Certified correlations of the spin-½ Heisenberg ladder with alternating rungs

Each cell n ∈ ℤ has spins aₙ, bₙ, cₙ and dₙ of length ½ (ħ = 1), and

H = Σₙ [aₙ·cₙ + bₙ·dₙ + cₙ·aₙ₊₁ + dₙ·bₙ₊₁ + 0.5 aₙ·bₙ + 0.25 cₙ·dₙ].

Bound the mean of O = aₙ·aₙ₊₁, averaged over n, in every ground state, and then other correlations.

Bounds are rounded outwards (lower ones down, upper ones up). Widths come from the printed bounds.

The spectrum of O runs from −0.75 to 0.25. A matrix-product state of bond dimension χ = 48 has energy at most U = −1.8748 per cell. A ground state of H is a trial state for H + tΣₙO, so if that operator's energy is at least L(t), then t⟨O⟩ ≥ L(t) − U.

For t = 1, that operator is the sum of the translates of

K = 0.95 a₁·c₁ + 0.05 a₂·c₂ + 0.45 b₁·d₁ + 0.55 b₂·d₂ + c₁·a₂ + d₁·b₂ + 0.1 a₁·b₁ + 0.4 a₂·b₂ + 0.3 c₁·d₁ − 0.05 c₂·d₂ + a₁·a₂.

The lowest sectors of K begin at −1.830 for total spin 0, −1.8313 for 1 and −1.616 for 2. So ⟨O⟩ ≥ (−1.832 + 1.8748)/1 ≥ 0.042.

Averaged over translations, any state's density matrix on the consecutive sites a₁, b₁, c₁, d₁, a₂, b₂, c₂, d₂, a₃, b₃, c₃ (written a₁…c₃) has equal marginals on its first and last seven spins. Minimizing the energy over all such matrices, at round values of t picked with hindsight from the optimization below, gives:

t | L(t) | ⟨O⟩
−20 | −6.845 | ≤ 0.249
−10 | −4.354 | ≤ 0.248
−5 | −3.117 | ≤ 0.249
0.5 | −1.842 | ≥ 0.065
1 | −1.763 | ≥ 0.111
2 | −2.061 | ≥ −0.094

With t optimized for each side, and shown rounded, the interval closes as follows. Each row rests on separate certificates, which are not printed. At infinite t, H drops out, which leaves a bound on O alone, such as an end of its spectrum. Widths are fractions of the operator's spectral range.

best cluster tried of each length, by L(0) | L(0) | best t (lower, upper) | ⟨O⟩ | width | time
a₁…d₂ | −2.057 | 1.043, −∞ | 0.055 to 0.25 | 20% | 0.2 s
c₁…c₃ | −1.995 | 1.048, −∞ | 0.058 to 0.25 | 19% | 0.3 s
b₁…c₃ | −1.941 | 0.93, −8.9 | 0.098 to 0.249 | 15% | 0.9 s
a₁…c₃ | −1.940 | 0.98, −8.1 | 0.111 to 0.248 | 14% | 3 s

Without any U, a₁…c₃ allows −0.501 to 0.25; with U = −1.187 (χ = 1), −0.437 to 0.25; with U = −1.512 (χ = 2), −0.213 to 0.25; with U = −1.827 (χ = 4), 0.065 to 0.25; with U = −1.859 (χ = 8), 0.096 to 0.25.

The same method bounds other means. The last two columns, from the density matrix that gives L(0) and from the trial state, are uncertified.

operator | spectral range | proved on a₁…c₃ | width | at L(0) | trial state
aₙ·cₙ | 1 | −0.664 to −0.186 | 48% | −0.449 | −0.425
aₙ·bₙ | 1 | −0.374 to −0.006 | 37% | −0.195 | −0.239
cₙ·dₙ | 1 | −0.361 to 0.004 | 37% | −0.181 | −0.221
bₙ·cₙ | 1 | −0.011 to 0.230 | 24% | 0.145 | 0.166
bₙ·aₙ₊₁ | 1 | −0.289 to 0.030 | 32% | −0.131 | −0.143
dₙ·cₙ₊₁ | 1 | −0.306 to 0.027 | 33% | −0.141 | −0.150
aₙ·aₙ₊₁ | 1 | 0.111 to 0.248 | 14% | 0.206 | 0.180
cₙ·cₙ₊₁ | 1 | 0.118 to 0.249 | 13% | 0.208 | 0.184
bₙ·cₙ₊₁ | 1 | −0.045 to 0.214 | 26% | 0.125 | 0.114

The signs of ⟨cₙ·dₙ⟩, ⟨bₙ·cₙ⟩, ⟨bₙ·aₙ₊₁⟩, ⟨dₙ·cₙ₊₁⟩ and ⟨bₙ·cₙ₊₁⟩ stay open.